Ground-state conditions that use the Hamiltonian: 4 electrons in 5 orbitals of the molecule [CH2]=[Al][CH3]

The molecule C₂H₅Al (SMILES [CH2]=[Al][CH3], with its heavy atoms numbered from the left). Its heavy atoms lie in the xy plane. Bond lengths in Å: C1–Al 1.88. We keep 4 electrons in 5 delocalized RHF/6-31G* orbitals, named by their main parts, and freeze the other 26. Filled in the mean field: 1 = σ(C1–Al), 2 = sp(C1) − sp(Al). Empty: 3 = pz(Al), 4 = π*(C1–Al) − σ*(C1–Al), 5 = π*(C1–Al) + σ*(C1–Al).

H = Σ h_pq E_pq + ½ Σ (pq|rs)(E_pq E_rs − δ_qr E_ps), where E_pq = a_p†a_q + b_p†b_q, and a and b annihilate up and down electrons. Our bounds are for this finite model, defined by these rounded integrals, with h_pq = h_qp, (pq|rs) = (qp|rs) = (rs|pq) and all others zero. Repulsion integrals under 2 were replaced by their mean field. All energies are in millihartree.
h11 = −1879, h22 = −1443, h33 = −931, h44 = −1009, h55 = −1196, h12 = −35, h14 = 76, h15 = −239, h24 = 179, h25 = 76, h45 = 11
(11|11) = 552, (11|22) = 401, (11|33) = 287, (11|44) = 326, (11|55) = 459, (22|22) = 417, (22|33) = 243, (22|44) = 292, (22|55) = 381, (33|33) = 313, (33|44) = 269, (33|55) = 278, (44|44) = 307, (44|55) = 308, (55|55) = 438
(12|12) = 55, (13|13) = 19, (14|14) = 30, (15|15) = 90, (23|23) = 14, (24|24) = 62, (25|25) = 48, (34|34) = 16, (35|35) = 31, (45|45) = 31
(11|12) = 10, (11|14) = −25, (11|15) = 99, (11|24) = −62, (11|25) = −13, (11|45) = −21, (22|12) = 25, (22|14) = −46, (22|15) = 60, (22|24) = −71, (22|25) = −36, (22|45) = 22, (33|12) = −26, (33|14) = 11, (33|15) = −19, (33|24) = 14, (33|25) = 30, (33|45) = −7, (44|12) = 2, (44|14) = 2, (44|15) = 6, (44|24) = −11, (44|25) = 8, (44|45) = −12, (55|12) = −7, (55|14) = −24, (55|15) = 89, (55|24) = −48, (55|25) = −24, (55|45) = 3
(12|14) = −16, (12|15) = 15, (12|24) = −42, (12|25) = −19, (12|45) = −15, (13|23) = −12, (13|34) = 6, (13|35) = −22, (14|15) = −27, (14|24) = 20, (14|25) = 4, (14|45) = −15, (15|24) = −40, (15|25) = −29, (15|45) = 3, (23|34) = 2, (23|35) = 18, (24|25) = 40, (24|45) = 7, (34|35) = −5

We want to raise a lower bound on the energy E of the lowest singlet by using that it is an eigenstate, and not just any state. The variational 2-RDM (two-electron reduced density matrix) lower bound, or bootstrap, is a semidefinite program. Its unknowns are the one- and two-body moments (expectation values), and it minimizes ⟨H⟩ under conditions that the true state meets. The moments that it finds, the minimizer, need not be those of any state. They can be taken real, and averaged over spin rotations and the changes of orbitals' signs that leave H unchanged. They obey the sum rules ⟨N⟩ = 4, ⟨E_pq N⟩ = 4⟨E_pq⟩ and ⟨S²⟩ = 0, with ⟨b_p†a_q S₊⟩ = 0 since S₊ = Σ a_p†b_p annihilates a singlet. The usual conditions are ⟨O†O⟩ ≥ 0 for every O that removes two electrons (the P condition), adds two (Q) or moves one (G), and each splits into a singlet and a triplet block by the spin of O. We first tried the removal, attachment and spin-flip conditions below on top of P, Q and G, with thresholds just under the exact ones, but together they closed under 1% of the gap. So, to give them more to do, we start with P and Q alone. At each step we try further conditions, going on to larger ones, up to a limit, if none gains much. We shortlist them by their results, and from that list keep the cheapest that gains at least half as much as the best.

For orbital 1, say, α1 = a1†a1, β1 = b1†b1, α1′ = 1 − α1, n1 = E11, m1 = 2 − n1, S1 is its spin, and z1, s1 and d1 project on zero, single and double occupation. A configuration lists the number of electrons in each orbital. The upper bound comes from a trial state, here the lowest singlet eigenvector, at −4216.355. Its main configurations, with their weights rounded down, are 22000 94.3%, 20020 1.5%, 20011 1.1%, 21010 0.82%, 11011 0.59%, 02002 0.43%. Numbers are computed in floating point unless they are called proved. Proved bounds are rounded outwards. Unproved energies and gains can be off by 1 in their last digit, as we round them so that they add up. Working uses the printed numbers, an expectation value given without working uses the unrounded moments, and a 0 may be a small number rounded.

If O takes the state into sectors whose energies are all at least E + Δ, then ⟨O†[H, O]⟩ ≥ Δ⟨O†O⟩. With O a combination of single annihilators (removal) or creators (attachment), this is a matrix condition on the two-body moments, as in the extended Koopmans theorem. For spin flips, O is a combination of the a_p†b_q, and we add the same inequality for O†, which cancels the three-body terms.

We need proved thresholds Δ. The trial state proves E ≤ −4216.354, and P, Q and G prove these bounds on the neighbouring sectors, all rounded outwards.
Removing an electron gives a doublet, at least −3945.307. So removal energies are at least −3945.307 − (−4216.354) ≥ 271.
Adding an electron gives a doublet, at least −4129.885. So attachment energies are at least −4129.885 − (−4216.354) ≥ 86.
Flipping a spin gives a triplet, at least −4105.917. So spin-flip energies are at least −4105.917 − (−4216.354) ≥ 110.

Step 1. P and Q give −4287.080, which leaves a gap of 70.725. We show a few of the moments, rounded, in units of 10⁻³. We mostly pick ones that differ a lot from the trial state's, or that a test below depends on.
moment | meaning | trial state | minimizer
m1 | holes in σ(C1–Al) | 25 | 135
n4 | electrons in orbital 4 | 63 | 170
n4n5 | electrons in orbital 4 times electrons in orbital 5 | 21 | 273
E42 | an electron from orbital 2 to orbital 4 | 110 | 245
E51² | a pair from σ(C1–Al) to orbital 5 | −134 | −391
E41E52 | electrons from σ(C1–Al) to orbital 4 and from orbital 2 to orbital 5 | −55 | −615
E51E42 | electrons from σ(C1–Al) to orbital 5 and from orbital 2 to orbital 4 | 147 | 853
Against the trial state, the minimizer changes the terms of H that move no electrons by +88.07. Among the others, it saves most on moving two electrons from σ(C1–Al) and orbital 2 to orbitals 4 and 5 (−60.94), then a pair from σ(C1–Al) to orbital 5 (−23.16).
With K = n3 + n4 + n5 electrons excited, ⟨K(K − 1)⟩/⟨K⟩ would be 1 for double excitations alone. It is 0.95 in the trial state and 2.46 in the minimizer, whose excitations come in larger bunches.

The largest Δ at which each condition holds in the trial state is 275 for removal, 100 for attachment and 120 for spin flips, and in the minimizer 265, 102 and 18. That leaves out the eigenvectors of the right-hand side's matrix with eigenvalues under 0.0001.

At each step we search separately for broken removal, attachment and spin-flip inequalities, and reserve up to two numbered tests for them in this step, and up to one in each later step, even if other kinds of test promise more. To find the other numbered tests, we scan thousands of simple inequalities at the minimizer, and pick a few that it breaks, favouring short ones with a large estimated gain.

(1) This tests the energy of removing an electron from orbitals 2 and 4, with O = 3 b2 + 5 b4. We write out the commutator's largest terms, with the moments as plain numbers, and add the others last.
⟨O†[H, O]⟩ = ⟨2511 + 4129.5 m2n4 − 3296.25 n4n5 + 3482.5 m1n4 − 3954 n4 + 2514 E42 − 7510 d4 + …⟩ = 2511 + 4129.5(0.2794) − 3296.25(0.2732) + 3482.5(0.2583) − 3954(0.1701) + 2514(0.2454) − 7510(0.0472) + 492.62 ≈ 3746.28
⟨O†O⟩ = ⟨9 − (9/2) m2 + (25/2) n4 + 15 E42⟩ = 14.0161
With Δ = 271, ⟨O†[H, O]⟩ − Δ⟨O†O⟩ = 3746.28 − 271(14.0161) ≈ −52.08, which is impossible. The trial state gives 54.75. Mixing in 52.08/106.83 ≈ 49% of the trial state would repair it, so alone it can close at most that much of the gap.

(2) This tests the energy of flipping a spin in orbitals 2, 3 and 4, with O = a2†b3 + 2 a4†b3.
⟨[O†, [H, O]]⟩ = ⟨132 + (116/3) E41E52 + (76/3) E51E42 − 75 E42E52 − 95 n4 − 49 E42² + 39 E42 + …⟩ = 132 + (116/3)(−0.6154) + (76/3)(0.853) − 75(−0.2573) − 95(0.1701) − 49(−0.3048) + 39(0.2454) + 15.26 ≈ 172.72
⟨O†O + OO†⟩ = ⟨1 − ½ m2 + (3/2) n3 + 2 n4 + ½ m2n3 − 2 n3n4 + ⅔ S2·S3 + (8/3) S3·S4 + 2 E42 − (8/3) E42n3 − (4/3) E32E43⟩ = 1.7502
With Δ = 110, ⟨[O†, [H, O]]⟩ − Δ⟨O†O + OO†⟩ = 172.72 − 110(1.7502) ≈ −19.8, which is impossible. The trial state gives 19.57. So alone it can close at most 19.8/39.37 ≈ 50% of the gap.

(3) This tests the amplitude for moving two electrons from σ(C1–Al) and orbital 2 to orbitals 4 and 5 with the G operators u = b1†b5, v = b4†b2 and w = a4†a2.
⟨u†u⟩ = ⟨β1′β5⟩ = ⟨¼ m1n5 − ⅓ S1·S5⟩ = ¼(262) − ⅓(−3) = 66.5
⟨v†v⟩ = ⟨β2β4′⟩ = ⟨1 − ½ m2 − ½ n4 + ¼ m2n4 − ⅓ S2·S4⟩ = 1000 − ½(176) − ½(170) + ¼(279) − ⅓(−42) ≈ 911
⟨w†w⟩ = ⟨α2α4′⟩ = ⟨1 − ½ m2 − ½ n4 + ¼ m2n4 − ⅓ S2·S4⟩ = 1000 − ½(176) − ½(170) + ¼(279) − ⅓(−42) ≈ 911
⟨u†v⟩ = ⟨−b4†b5†b2b1⟩ = ⟨−⅙ E41E52 + ⅙ E51E42⟩ = −⅙(−615) + ⅙(853) ≈ 245
⟨u†w⟩ = ⟨a4†b5†b1a2⟩ = ⟨⅙ E41E52 + ⅓ E51E42⟩ = ⅙(−615) + ⅓(853) ≈ 182
⟨v†w⟩ = ⟨a2†b4†b2a4⟩ = ⟨−⅔ S2·S4⟩ = −⅔(−42) = 28
For O = 8u − 2v − w, ⟨O†O⟩ = 64(66.5) + 4(911) + 911 − 32(245) − 16(182) + 4(28) = −1829, which is impossible. The trial state gives 3711. So alone it can close at most 1829/5540 ≈ 33% of the gap.

Erdahl's T2 condition is ⟨O†O + OO†⟩ ≥ 0 for any sum O of products of a creator followed by two annihilators. The three-body terms cancel. Braces limit O to some orbitals. Doublet or quartet limits O to that spin. We can ask that a few orbitals have a positive reduced density matrix, with only the electron numbers and spins that the other orbitals can complete. Its higher moments are new unknowns, shared with any other condition on those orbitals.
A condition's cost is its number of Lagrange multipliers: one for an equation or inequality, and r(r + 1)/2 for each spin block with r rows, which makes 1000 for P, Q and G. Its least eigenvalue is that of its matrix at the current minimizer, in the moments' units, with a row for each distinct product of operators. Its gain is the rise in the bound when we add it and solve again. A density matrix has a row for each allowed state. Higher moments are chosen to make the least eigenvalue as large as possible, even where kept conditions share them.
To search for good orbitals for a type of condition, we estimate the gains of many choices, solve with up to three of the most promising, and list the best. Other candidates may just take the orbitals of a numbered test. In all we solve with 14 conditions, and list 10.
condition | cost | least eigenvalue | gain
(1) alone | 1 | – | 0.235
(3) alone | 1 | – | 7.674
(2) alone | 1 | – | 1.293
quartet T2 on {1,5} | 3 | −11 | 2.040
removal energies ≥ 271 | 15 | – | 0.472
attachment energies ≥ 86 | 15 | – | 0.000
density matrix of {1,5} | 15 | −2.8 | 4.657
triplet G | 325 | −14 | 0.847
spin-flip energies ≥ 110 | 325 | – | 3.079
singlet G | 325 | −354 | 67.787
We keep singlet G, and the gap falls to 2.938.

Step 2. The unit is now 10⁻⁴.
moment | meaning | trial state | minimizer
d3 | pz(Al) doubly occupied | 12 | 25
m1m2 | holes in σ(C1–Al) times holes in orbital 2 | 112 | 300
m1n4 | holes in σ(C1–Al) times electrons in orbital 4 | 170 | 314
m1n5 | holes in σ(C1–Al) times electrons in orbital 5 | 317 | 441
E51² | a pair from σ(C1–Al) to orbital 5 | −1336 | −1683
⟨K(K − 1)⟩/⟨K⟩ is 1.30, against 0.95 in the trial state.

T1 is like T2, but for products of three annihilators.
(4) This tests the amplitude for moving an electron from orbital 4 to orbital 5 with the T1 operators u = a1a2b5, v = a1a5b5 and w = b1a2a4, writing (u,v) for ⟨u†v + vu†⟩.
(u,u) = ⟨α1α2β5 + α1′α2′β5′⟩ = ⟨½ n5 + ¼ m1m2 − ¼ m1n5 − ¼ m2n5 + ⅓ S1·S2 − ⅓ S1·S5 − ⅓ S2·S5⟩ = ½(416) + ¼(300) − ¼(441) − ¼(615) + ⅓(−43) − ⅓(−39) − ⅓(27) ≈ 8.7
(v,v) = ⟨α1α5β5 + α1′α5′β5′⟩ = ⟨½ m1 + d5 − ½ m1n5⟩ = ½(293) + 122 − ½(441) = 48
(w,w) = ⟨β1α2α4 + β1′α2′α4′⟩ = ⟨½ n4 + ¼ m1m2 − ¼ m1n4 − ¼ m2n4 − ⅓ S1·S2 − ⅓ S1·S4 + ⅓ S2·S4⟩ = ½(694) + ¼(300) − ¼(314) − ¼(1156) − ⅓(−43) − ⅓(21) + ⅓(−112) = 24.5
(u,v) = ⟨−a5†a2α1′ + a5†a2β5⟩ = ⟨½ E52n5 − ⅙ E52m1 − ⅙ E51E12⟩ = ½(39) − ⅙(8) − ⅙(−59) = 28
(u,w) = ⟨−a1†b5†b1a4⟩ = ⟨⅙ E54m1 − ⅓ E51E14⟩ = ⅙(−57) − ⅓(−124) ≈ 32
(v,w) = 0
For O = 2u − v − w, (O,O) = 4(8.7) + 48 + 24.5 − 4(28) − 4(32) + 2(0) ≈ −133, which is impossible. The trial state gives 50.

(5) An odd number of electrons in orbital 2 leaves a net spin. With Y = m2 − 1 and T = S2 + 2 S3, Y + 2Tz is odd, so its square is at least 1, and averaging over rotations gives 3Y² + 4T² ≥ 3.
⟨Y²⟩ = ⟨1 − m2 + 2 z2⟩ = 10000 − 864 + 2(344) = 9824
⟨T²⟩ = ⟨¾ s2 + 3 s3 + 4 S2·S3⟩ = ¾(175) + 3(−4) + 4(−3) ≈ 107
⟨3Y² + 4T² − 3⟩ = 3(9824) + 4(107) − 30000 = −100, which is impossible. The trial state gives 0.

Three sets in braces give the orbitals for each of O's three factors. The stability condition is ⟨[O†, [H, O]]⟩ ≥ 0 for every combination O of the E_pq, which keeps N and S and so can't lower the energy.
We solve with 14 conditions, and list 11.
condition | cost | least eigenvalue | gain
(4) with any coefficients | 6 | −23 | 0.393
removal energies ≥ 271 | 15 | – | 0.000
density matrix of {1,4} | 15 | −14 | 0.231
density matrix of {2,3} | 15 | −0.99 | 0.063
attachment energies ≥ 86 | 15 | – | 0.000
(5) for every choice of orbitals | 20 | – | 0.065
T1 on {1}{2,5}{4,5} | 34 | −39 | 0.567
quartet T2 on {1,4,5} | 45 | −46 | 1.054
spin-flip energies ≥ 110 | 325 | – | 0.000
stability condition | 325 | – | 0.000
triplet G | 325 | −68 | 1.113
The last addition has cut the gain of spin-flip energies ≥ 110 from 3.079 to 0.000. We keep T1 on {1}{2,5}{4,5}, and the gap falls to 2.371.

Step 3.
moment | meaning | trial state | minimizer
d3 | pz(Al) doubly occupied | 12 | 32
m1m2 | holes in σ(C1–Al) times holes in orbital 2 | 112 | 330
m1n4 | holes in σ(C1–Al) times electrons in orbital 4 | 170 | 316
S1·S3 | spin correlation of σ(C1–Al) and pz(Al) | 0 | 1
E51² | a pair from σ(C1–Al) to orbital 5 | −1336 | −1603
⟨K(K − 1)⟩/⟨K⟩ is 1.34, against 0.95 in the trial state.

(6) The spin of pz(Al) can't pair fully with σ(C1–Al) and orbital 2 at once. They have spin j ≤ 1, and its product with a spin ½ is at least −(j + 1)/2. So S3·(S1 + S2) ≥ −s3.
⟨s3 + S1·S3 + S2·S3⟩ = −9 + 1 + 2 = −6, which is impossible. The trial state gives 0.

We solve with 12 conditions, and list 8.
condition | cost | least eigenvalue | gain
(6) alone | 1 | – | 0.039
removal energies ≥ 271 | 15 | – | 0.000
density matrix of {3,5} | 15 | −2.5 | 0.078
attachment energies ≥ 86 | 15 | – | 0.000
(6) for every choice of orbitals | 30 | – | 0.065
quartet T2 on {1,4,5} | 45 | −16 | 0.510
spin-flip energies ≥ 110 | 325 | – | 0.000
triplet G | 325 | −68 | 0.653
We keep quartet T2 on {1,4,5}, and the gap falls to 1.861.

Step 4.
moment | meaning | trial state | minimizer
d3 | pz(Al) doubly occupied | 12 | 26
m1m2 | holes in σ(C1–Al) times holes in orbital 2 | 112 | 331
n4n5 | electrons in orbital 4 times electrons in orbital 5 | 213 | 378
S1·S3 | spin correlation of σ(C1–Al) and pz(Al) | 0 | −2
E51² | a pair from σ(C1–Al) to orbital 5 | −1336 | −1536
Against the trial state, the minimizer changes the terms of H that move no electrons by +2.40. Among the others, it saves most on moving a pair from σ(C1–Al) to orbital 5 (−1.80), then two electrons from σ(C1–Al) and orbital 2 to orbital 5 (−0.87), then two electrons from σ(C1–Al) and orbital 2 to orbital 4 (−0.87).
⟨K(K − 1)⟩/⟨K⟩ is 1.35, against 0.95 in the trial state.

(7) The spin of σ(C1–Al) can couple to pz(Al) only while that holds one electron, and S1·S3 is −¾ in a singlet and ¼ in a triplet. So S1·S3 ≥ −¾ s3.
⟨¾ s3 + S1·S3⟩ = ¾(−6) + (−2) = −6.5, which is impossible. The trial state gives 0.

We solve with 22 conditions, and list 12.
condition | cost | least eigenvalue | gain
(7) alone | 1 | – | 0.032
quartet T2 on {1,3} | 3 | −4.0 | 0.032
removal energies ≥ 271 | 15 | – | 0.000
density matrix of {2,3} | 15 | −3.0 | 0.033
attachment energies ≥ 86 | 15 | – | 0.000
(7) for every choice of orbitals | 20 | – | 0.033
T1 on {2,4,5} | 37 | −18 | 0.054
quartet T2 on {1,2,4} | 45 | −25 | 0.285
quartet T2 on {1,2,4,5}†{1,5}{2,5} | 78 | −41 | 0.853
T1 on {1,2}{1,2,4}{1,2,5} | 115 | −36 | 0.598
spin-flip energies ≥ 110 | 325 | – | 0.000
triplet G | 325 | −73 | 0.428
We keep quartet T2 on {1,2,4,5}†{1,5}{2,5}, and the gap falls to 1.008.

Step 5. The unit is now 10⁻⁵.
moment | meaning | trial state | minimizer
d3 | pz(Al) doubly occupied | 122 | 203
n3 | electrons in pz(Al) | 244 | 501
S2·S3 | spin correlation of orbital 2 and pz(Al) | 0 | −92
E51² | a pair from σ(C1–Al) to orbital 5 | −13362 | −14016
E31E53 | electrons from σ(C1–Al) to pz(Al) and from pz(Al) to orbital 5 | −10 | −69

(8) This tests the energy of flipping a spin in pz(Al), with O = a3†b3.
⟨[O†, [H, O]]⟩ = ⟨−48 E32E53 + (176/3) E31E53 + (248/3) S3·S5 + (112/3) S2·S3 + (88/3) E51n3 + 16 E21n3 + 32 E31E23 + …⟩ = −48(−0.00193) + (176/3)(−0.00069) + (248/3)(−0.00042) + (112/3)(−0.00092) + (88/3)(0.00093) + 16(0.00163) + 32(−0.00076) + 0.037 ≈ 0.049
⟨O†O + OO†⟩ = ⟨n3 − 2 d3⟩ = 0.00096
With Δ = 110, ⟨[O†, [H, O]]⟩ − Δ⟨O†O + OO†⟩ = 0.049 − 110(0.00096) ≈ −0.057, which is impossible. The trial state gives 0.

(9) W = 2 S2·S3 + S3·S5 vanishes unless pz(Al) has an unpaired electron. If only orbital 2 has one too, W ≥ −3/2, and if only 5 has, W ≥ −¾. If both have, W is ¾ in the quartet and −¾ ± ½√3 in the doublets. So, rounding down, W ≥ −(13/8) s3.
⟨(13/8) s3 + 2 S2·S3 + S3·S5⟩ = (13/8)(96) + 2(−92) + (−42) = −70, which is impossible. The trial state gives 0.

T2′ extends T2 by letting each of its two squares add its own single annihilators, on any of the same orbitals, to O.
We solve with 26 conditions, and list 12. From a long list like this one we also drop some at random, but never the best of all.
condition | cost | least eigenvalue | gain
(8) alone | 1 | – | 0.004
(9) alone | 1 | – | 0.007
removal energies ≥ 271 | 15 | – | 0.000
attachment energies ≥ 86 | 15 | – | 0.000
density matrix of {2,3,5} | 91 | −7.5 | 0.043
T1 on {1,2}{1,2,4}{1,2,5} | 115 | −129 | 0.173
T1 on {1,2,4,5} | 220 | −170 | 0.273
density matrices of {1,2,4}, {1,2,5} and {2,3,5} | 273 | −18 | 0.390
quartet T2 on {1,2,4,5} | 300 | −185 | 0.606
T2′ on {1,2,4,5}†{1,2}{1,2} | 310 | −73 | 0.226
spin-flip energies ≥ 110 | 325 | – | 0.005
triplet G | 325 | −107 | 0.059
We keep the density matrices of {1,2,4}, {1,2,5} and {2,3,5}, and the gap falls to 0.618.

How much does the threshold matter? The least spin-flip energy, from the sectors' lowest eigenvalues, is 116.1. We impose the spin-flip condition with several thresholds, valid or not.
Δ | bound at the start | with our other additions
60 | −4286.940 | −4216.972
110 | −4284.001 | −4216.966
125 | −4273.248 | −4216.895
140 | −4255.636 | −4215.009
220 | over 100 above the trial state | over 100 above the trial state
From Δ = 140 on, a result lies above the trial state's −4216.355. So a threshold that is only guessed can give a false bound.

Our five additions cost 755. Leaving out each addition in turn would lose 16.960, 0.000, 0.025, 0.235 and 0.390. So T1 on {1}{2,5}{4,5} could now be dropped. For comparison, P, Q and G leave 1.825 alone, or 0.032 with all of T2′.

For the conditions that we kept, the Lagrange multipliers write H as a constant plus terms with nonnegative expectation values (a sum-of-squares certificate, too long to print). Rounding them and the trial state, checking in exact arithmetic and rounding the result outwards proves −4216.973 ≤ E ≤ −4216.354.
Evaluating the certificate in the trial state shows where the remaining gap is, rounded so as to add up: 0.139 in P, 0.020 in Q, 0.292 in singlet G, 0.039 in quartet T2 on {1,4,5}, 0.065 in quartet T2 on {1,2,4,5}†{1,5}{2,5} and 0.063 in the density matrices of {1,2,4}, {1,2,5} and {2,3,5}. The other condition has under 0.001.